Energy bounds for the spin-½ transverse-field Ising chain with Fibonacci bonds

An infinite chain has spins Sₙ of length ½ (ħ = 1). A bond of type A adds −SˣₙSˣₙ₊₁ to H, and one of type B adds −0.5 SˣₙSˣₙ₊₁. Each site adds −0.25 Sᶻₙ. The letters are those of the infinite word that A → AB, B → A generates. Bound the ground-state energy per site, e.

Bounds are rounded outwards (lower ones down, upper ones up). Gaps come from the printed bounds.

The word begins ABAABABAABAABABAABABAABA. The letter counts transform by [[1, 1], [1, 0]], with leading eigenvalue (1 + √5)/2, so A and B have frequencies (−1 + √5)/2 and (3 − √5)/2. Counting longer words in the substituted ones gives theirs likewise. Share each term equally among the windows of three spins that hold it. H is the sum of the windows' operators, so e is at least the mean of their lowest levels.

bonds | frequency | operator | lowest level
AA | −2 + √5 | −0.5 Sˣ₁Sˣ₂ − 0.5 Sˣ₂Sˣ₃ − (1/12) Sᶻ₁ − (1/12) Sᶻ₂ − (1/12) Sᶻ₃ | −0.2715
AB | (3 − √5)/2 | −0.5 Sˣ₁Sˣ₂ − 0.25 Sˣ₂Sˣ₃ − (1/12) Sᶻ₁ − (1/12) Sᶻ₂ − (1/12) Sᶻ₃ | −0.2192
BA | (3 − √5)/2 | −0.25 Sˣ₁Sˣ₂ − 0.5 Sˣ₂Sˣ₃ − (1/12) Sᶻ₁ − (1/12) Sᶻ₂ − (1/12) Sᶻ₃ | −0.2192

So e ≥ −0.2316.

On four spins equal shares give −0.2284. Shares may depend on the word, if they still add up along the chain. These optimized and rounded ones do better:

bonds | frequency | operator | lowest level
AAB | −2 + √5 | −0.34 Sˣ₁Sˣ₂ − 0.56 Sˣ₂Sˣ₃ − 0.18 Sˣ₃Sˣ₄ − 0.06 Sᶻ₁ − 0.1 Sᶻ₂ − 0.14 Sᶻ₃ − 0.03 Sᶻ₄ | −0.2999
ABA | (3 − √5)/2 | −0.1 Sˣ₁Sˣ₂ − 0.14 Sˣ₂Sˣ₃ − 0.1 Sˣ₃Sˣ₄ − 0.02 Sᶻ₁ − 0.04 Sᶻ₂ − 0.04 Sᶻ₃ − 0.01 Sᶻ₄ | −0.0953
BAA | −2 + √5 | −0.18 Sˣ₁Sˣ₂ − 0.56 Sˣ₂Sˣ₃ − 0.34 Sˣ₃Sˣ₄ − 0.02 Sᶻ₁ − 0.12 Sᶻ₂ − 0.12 Sᶻ₃ − 0.05 Sᶻ₄ | −0.2949
BAB | (7 − 3√5)/2 | −0.18 Sˣ₁Sˣ₂ − 0.8 Sˣ₂Sˣ₃ − 0.18 Sˣ₃Sˣ₄ − 0.02 Sᶻ₁ − 0.16 Sᶻ₂ − 0.18 Sᶻ₃ − 0.03 Sᶻ₄ | −0.3286

So e ≥ −0.2248.

From above, cut the chain into blocks in symmetrized ground states, so that cut bonds average to zero. For example, open blocks have ground energies −0.354 for A, −0.280 for B, −0.766 for AAB, −0.757 for ABA and −0.679 for BAB. Optimized cuts give e ≤ −0.167 for blocks of up to 2 spins, −0.193 for 4, −0.204 for 6, −0.210 for 8, −0.210 for 10, −0.2130 for 12 and −0.2148 for 14. With up to six, the main blocks are ABAA (36.5% of the spins), AABA (36.4%) and AABAA (27.0%), which as rounded add up to 99.9%. After 15 substitutions A and B become blocks of 1597 and 987 spins that tile the chain with the frequencies of A and B. On them, matrix-product states of bond dimension 16 have energies of at most −355.17 and −219.38, so the mean energy over the mean length gives e ≤ −0.22236.

In the optimized lower bounds below, each window may pass to the next any operator on their common spins, which can beat the shares printed above. A gap is the distance to −0.22236, as a fraction of |e| ≈ 0.22236.

spins | words | equal shares | gap | optimized | gap | time
3 | 3 | −0.2316 | 4.2% | −0.2277 | 2.4% | 0.1 s
4 | 4 | −0.2284 | 2.7% | −0.2244 | 0.92% | 0.2 s
5 | 5 | −0.2269 | 2.0% | −0.2234 | 0.47% | 0.3 s
6 | 6 | −0.2260 | 1.6% | −0.22284 | 0.22% | 1 s

Hence −0.22284 ≤ e ≤ −0.22236. The lower bound comes from the optimized windows of six spins in this table, by a separate certificate that is not printed.